Combining N-representability conditions on a budget: 8 electrons in 6 orbitals of fluoramine

Fluoramine (FH₂N, SMILES NF). Bond lengths in Å: N–F 1.40; N–H3 1.02. We keep 8 electrons in 6 localized RHF/cc-pVDZ orbitals, and freeze the other 10. Filled in the mean field: 1 = σ(N–F), 2 = σ(N–H3), 3 = p(F), 4 = sp(N). Empty: 5 = σ*(N–F), 6 = σ*(N–H3).

H = Σ h_pq E_pq + ½ Σ (pq|rs)(E_pq E_rs − δ_qr E_ps), where E_pq = a_p†a_q + b_p†b_q, and a and b annihilate up and down electrons. Our bounds are for this finite model, defined by these rounded integrals, with h_pq = h_qp, (pq|rs) = (qp|rs) = (rs|pq) and all others zero. Repulsion integrals under 10 were replaced by their mean field. All energies are in millihartree.
h11 = −4921, h22 = −4163, h33 = −4158, h44 = −3920, h55 = −4045, h66 = −3008, h12 = −194, h13 = 30, h14 = −138, h15 = 62, h16 = 6, h23 = 54, h24 = −181, h25 = −116, h26 = −580, h36 = −26, h45 = −121, h46 = −22, h56 = −50
(11|11) = 830, (11|22) = 438, (11|33) = 701, (11|44) = 467, (11|55) = 710, (11|66) = 406, (22|22) = 788, (22|33) = 311, (22|44) = 534, (22|55) = 511, (22|66) = 679, (33|33) = 903, (33|44) = 322, (33|55) = 582, (33|66) = 294, (44|44) = 768, (44|55) = 562, (44|66) = 501, (55|55) = 709, (55|66) = 473, (66|66) = 653
(12|12) = 16, (13|13) = 48, (14|14) = 19, (15|15) = 211, (16|16) = 12, (24|24) = 35, (25|25) = 32, (26|26) = 167, (35|35) = 24, (45|45) = 47, (46|46) = 32, (56|56) = 24
(11|12) = 32, (11|14) = 17, (11|15) = −110, (11|25) = 40, (11|26) = 93, (11|36) = 10, (11|45) = 49, (11|46) = −16, (11|56) = 24, (22|13) = −15, (22|15) = 116, (22|16) = 24, (22|24) = 15, (22|26) = 58, (22|36) = −11, (22|45) = −21, (22|46) = 35, (33|12) = 15, (33|15) = −217, (33|16) = −20, (33|25) = 29, (33|26) = 39, (33|36) = 27, (33|45) = 39, (33|56) = 23, (44|14) = 19, (44|15) = 134, (44|24) = 38, (44|25) = −11, (44|26) = 141, (44|56) = −26, (55|12) = 22, (55|14) = 14, (55|25) = 23, (55|26) = 131, (55|45) = 30, (55|46) = −11, (66|13) = −10, (66|15) = 103, (66|16) = 20, (66|26) = 14, (66|36) = −12, (66|45) = −11, (66|46) = 27
(12|25) = 21, (12|26) = 13, (12|56) = 15, (13|35) = −30, (14|15) = 13, (14|45) = 27, (15|16) = 14, (15|26) = 51, (15|36) = −14, (15|56) = −12, (16|25) = 13, (16|56) = 13, (24|26) = 16, (24|46) = 24, (25|45) = 14, (25|56) = 24, (26|46) = −11, (45|46) = −10

What is the best lower bound on the energy E of the lowest singlet that we can find, if the conditions that we add to P, Q and G may cost 1500 in all? The variational 2-RDM (two-electron reduced density matrix) lower bound, or bootstrap, is a semidefinite program. Its unknowns are the one- and two-body moments (expectation values), and it minimizes ⟨H⟩ under conditions that the true state meets. The moments that it finds, the minimizer, need not be those of any state. They can be taken real, and averaged over spin rotations. We start with the sum rules ⟨N⟩ = 8, ⟨E_pq N⟩ = 8⟨E_pq⟩ and ⟨S²⟩ = 0, and with ⟨O†O⟩ ≥ 0 for every O that removes two electrons (the P condition), adds two (Q) or moves one (G).

For orbital 1, say, n1 = E11, m1 = 2 − n1, S1 is its spin, and z1, s1 and d1 project on zero, single and double occupation. A configuration lists the number of electrons in each orbital. The upper bound comes from a trial state, here the lowest singlet eigenvector, at −20226.868. Its main configurations, with their weights rounded down, are 222200 97.2%, 022220 1.3%, 202202 0.79%, 112211 0.14%, 222020 0.12%, 212102 0.05%. Numbers are computed in floating point unless they are called proved. Proved bounds are rounded outwards. Unproved energies and gains can be off by 1 in their last digit, as we round them so that they add up. Working uses the printed numbers, an expectation value given without working uses the unrounded moments, and a 0 may be a small number rounded.

P, Q and G give −20228.939, which leaves a gap of 2.071. We show a few of the moments, rounded, in units of 10⁻⁵. We mostly pick ones that differ a lot from the trial state's, or that a test below depends on.
moment | meaning | trial state | minimizer
z2 | σ(N–H3) empty | 831 | 926
m1m2 | holes in σ(N–F) times holes in σ(N–H3) | 227 | 617
m2n5 | holes in σ(N–H3) times electrons in σ*(N–F) | 325 | 938
n5n6 | electrons in σ*(N–F) times electrons in σ*(N–H3) | 268 | 1058
S2·S5 | spin correlation of σ(N–H3) and σ*(N–F) | 36 | 65
E62² | a pair from σ(N–H3) to σ*(N–H3) | −17923 | −18645
E12E65 | electrons from σ(N–H3) to σ(N–F) and from σ*(N–F) to σ*(N–H3) | −1313 | −1985
Against the trial state, the minimizer changes the terms of H that move no electrons by +2.77. Among the others, it saves most on moving a pair from σ(N–H3) to σ*(N–H3) (−1.21), then two electrons from σ(N–F) and σ(N–H3) to σ*(N–F) and σ*(N–H3) (−1.11), then a pair from σ(N–F) to σ*(N–F) (−0.83).
With K = n5 + n6 electrons excited, ⟨K(K − 1)⟩/⟨K⟩ would be 1 for double excitations alone. It is 1.02 in the trial state and 1.29 in the minimizer, whose excitations come in larger bunches.

Erdahl's T1 condition is ⟨O†O + OO†⟩ ≥ 0 for any sum O of products of three annihilators. The three-body terms cancel. T2 is like T1, but for products of a creator followed by two annihilators. The negative eigenvalues of the whole T1 matrix, over spin orbitals, add up to −1485 in those units, with most weight on products of the orbitals 256 (16%), 126 (13%), 266 (11%) and 155 (8%). Those of T2 add up to −12586, led by 1†26 (6%), 5†26 (5%), 2†26 (5%) and 2†25 (4%).

To find the numbered tests, we scan thousands of simple inequalities at the minimizer, and pick a few that it breaks, favouring short ones with a large estimated gain.

(1) W = 3 S1·S2 − 5 S2·S5 vanishes unless σ(N–H3) has an unpaired electron. If only orbital 1 has one too, W ≥ −9/4, and if only 5 has, W ≥ −5/4. If both have, W is −½ in the quartet and −3 or 4 in the doublets. So W ≥ −3 s2.
⟨3 s2 + 3 S1·S2 − 5 S2·S5⟩ = 3(168) + 3(−104) − 5(65) = −133, which is impossible. The trial state gives 278.

(2) This tests the amplitude for moving two electrons from σ(N–H3) and σ*(N–F) to σ(N–F) and σ*(N–H3) with the T2 operators u = E12a6, v = E56a6 and w = E21a6, writing (u,v) for ⟨u†v + vu†⟩.
(u,u) = ⟨m2 − ½ m1m2 + ½ m1n6 − ½ m2n6 − 2 S1·S2⟩ = 2020 − ½(617) + ½(645) − ½(3917) − 2(−104) = 283.5
(v,v) = ⟨½ n5 + d6 − ½ n5n6⟩ = ½(3612) + 1009 − ½(1058) = 2286
(w,w) = ⟨m1 − ½ m1m2 − ½ m1n6 + ½ m2n6 − 2 S1·S2⟩ = 3132 − ½(617) − ½(645) + ½(3917) − 2(−104) = 4667.5
(u,v) = ⟨½ E12E65⟩ = ½(−1985) = −992.5
(u,w) = ⟨E21²⟩ = 457
(v,w) = ⟨½ E21E65⟩ = ½(−71) = −35.5
For O = 11u + 5v − w, (O,O) = 121(283.5) + 25(2286) + 4667.5 + 110(−992.5) − 22(457) − 10(−35.5) = −22753, which is impossible. The trial state gives 25218.

T2′ extends T2 by letting each of its two squares add its own single annihilators, on any of the same orbitals, to O.
(3) This tests the amplitude for moving two electrons from σ(N–H3) and σ*(N–F) to σ(N–F) and σ*(N–H3) with the T2′ operators u = E12a6, v = E56a6 and w = m1a6.
(u,u) = ⟨m2 − ½ m1m2 + ½ m1n6 − ½ m2n6 − 2 S1·S2⟩ = 2020 − ½(617) + ½(645) − ½(3917) − 2(−104) = 283.5
(v,v) = ⟨½ n5 + d6 − ½ n5n6⟩ = ½(3612) + 1009 − ½(1058) = 2286
(w,w) = ⟨m1 + 2 z1⟩ = 3132 + 2(1440) = 6012
(u,v) = ⟨½ E12E65⟩ = ½(−1985) = −992.5
(u,w) = ⟨E21 + E21m1 − ½ E21n6⟩ = 253 + 126 − ½(144) = 307
(v,w) = ⟨½ E65m1⟩ = ½(239) = 119.5
For O = 14u + 6v − w, (O,O) = 196(283.5) + 36(2286) + 6012 + 168(−992.5) − 28(307) − 12(119.5) = −32896, which is impossible. The trial state gives 35615.

(4) The spin of σ*(N–F) can couple to σ(N–H3) only while that holds one electron, and S2·S5 is −¾ in a singlet and ¼ in a triplet. So S2·S5 ≤ ¼ s2.
⟨¼ s2 − S2·S5⟩ = ¼(168) − 65 = −23, which is impossible. The trial state gives 23.1.

Three sets in braces give the orbitals for each of O's three factors. Doublet or quartet limits O to that spin. We can ask that a few orbitals have a positive reduced density matrix, with only the electron numbers and spins that the other orbitals can complete. Its higher moments are new unknowns, shared with any other condition on those orbitals.
A condition's cost is its number of Lagrange multipliers: one for an equation or inequality, and r(r + 1)/2 for each spin block with r rows, which makes 2034 for P, Q and G. Its least eigenvalue is that of its matrix at the current minimizer, in the moments' units, with a row for each distinct product of operators. Its gain is the rise in the bound when we add it and solve again. A density matrix has a row for each allowed state. Higher moments are chosen to make the least eigenvalue as large as possible, even where kept conditions share them.
These are the candidates, each tried on its own. Some come from the tests. The others are of types drawn at random, with any orbitals picked from many choices for a large estimated gain, at this minimizer or at the one with another candidate added.
condition | cost | least eigenvalue | gain
(a) (4) for every choice of orbitals | 30 | – | 0.015
(b) density matrix of {1,2,5} | 91 | −6.3 | 0.200
(c) quartet T1 | 210 | 2.0 | 0.000
(d) density matrix of {1,2,5,6} | 507 | −13 | 1.496
(e) density matrix of {1,2,4,6} | 507 | −7.4 | 1.074
(f) T1 on {2,3,4}{2,4,6}{1,3,4,6} | 650 | −60 | 0.184
(g) quartet T2 on {1,2,4,5}†{1,4,5,6}{2,4,5,6} | 820 | −145 | 1.374
(h) T2 on {1,2,4}†{5,6}{1,2,4} | 837 | −139 | 0.857

Do the gains add? We try some pairs.
conditions | cost | sum of their gains | gain together
(a) and (b) | 121 | 0.215 | 0.202
(a) and (d) | 537 | 1.511 | 1.496
(b) and (d) | 598 | 1.696 | 1.496
(b) and (e) | 598 | 1.274 | 1.208
(b) and (g) | 911 | 1.574 | 1.377
(c) and (g) | 1030 | 1.374 | 1.374
(c) and (h) | 1047 | 0.857 | 0.857
(d) and (e) | 1014 | 2.570 | 1.762
(d) and (h) | 1344 | 2.353 | 1.583
(e) and (h) | 1344 | 1.931 | 1.303
(f) and (g) | 1470 | 1.558 | 1.430
(f) and (h) | 1487 | 1.041 | 0.940
Of these pairs, (d) and (e) overlap most, by 0.808. No pair gains much more than its parts.

These are all the combinations that fit the budget and leave no room for another candidate.
conditions | cost | sum of their gains | gain together
(a), (b), (c), (d) and (e) | 1345 | 2.785 | 1.762
(a), (b), (c), (d) and (f) | 1488 | 1.895 | 1.508
(a), (b), (c), (e) and (f) | 1488 | 1.473 | 1.209
(a), (b), (c) and (g) | 1151 | 1.589 | 1.377
(a), (b), (c) and (h) | 1168 | 1.072 | 0.891
(a), (b), (d) and (g) | 1448 | 3.085 | 1.696
(a), (b), (d) and (h) | 1465 | 2.568 | 1.583
(a), (b), (e) and (g) | 1448 | 2.663 | 1.604
(a), (b), (e) and (h) | 1465 | 2.146 | 1.366
(a), (f) and (g) | 1500 | 1.573 | 1.430
(f) and (h) | 1487 | 1.041 | 0.940
We keep (a), (b), (c), (d) and (e). Adding up the separate gains would have chosen (a), (b), (d) and (g), and lost 0.066.

The gap is now 0.309. What is still wrong with the minimizer? The unit is now 10⁻⁴.
moment | meaning | trial state | minimizer
m3m4 | holes in p(F) times holes in sp(N) | 0 | 6
m3n6 | holes in p(F) times electrons in σ*(N–H3) | 3 | 13
n5n6 | electrons in σ*(N–F) times electrons in σ*(N–H3) | 27 | 40
E53² | a pair from p(F) to σ*(N–F) | −281 | −341
E51E62 | electrons from σ(N–F) to σ*(N–F) and from σ(N–H3) to σ*(N–H3) | −663 | −682
Against the trial state, the minimizer changes the terms of H that move no electrons by +0.78. Among the others, it saves most on moving two electrons from σ(N–F) and σ(N–H3) to σ*(N–F) and σ*(N–H3) (−0.19), then a pair from p(F) to σ*(N–F) (−0.14), then an electron from σ(N–F) to σ*(N–F) (−0.10).

The negative eigenvalues of T1 add up to −21, led by 366 (21%), 155 (17%), 256 (12%) and 455 (11%). Those of T2 add up to −257, led by 4†36 (7%), 2†36 (5%), 5†15 (4%) and 4†15 (3%).

Leaving out each addition in turn would lose 0.000, 0.000, 0.000, 0.554 and 0.266. So quartet T1, for one, could now be dropped. For comparison, P, Q and G would leave 0.909 with all of T1 at a cost of 2695, or 0.010 with all of T2′ at a cost of 30201.

For the conditions that we kept, the Lagrange multipliers write H as a constant plus terms with nonnegative expectation values (a sum-of-squares certificate, too long to print). Rounding them and the trial state, checking in exact arithmetic and rounding the result outwards proves −20227.178 ≤ E ≤ −20226.868.
Evaluating the certificate in the trial state shows where the remaining gap is, rounded so as to add up: 0.006 in P, 0.083 in Q, 0.170 in G, 0.001 in the density matrix of {1,2,5}, 0.028 in the density matrix of {1,2,5,6} and 0.021 in the density matrix of {1,2,4,6}. The other conditions have under 0.001 each.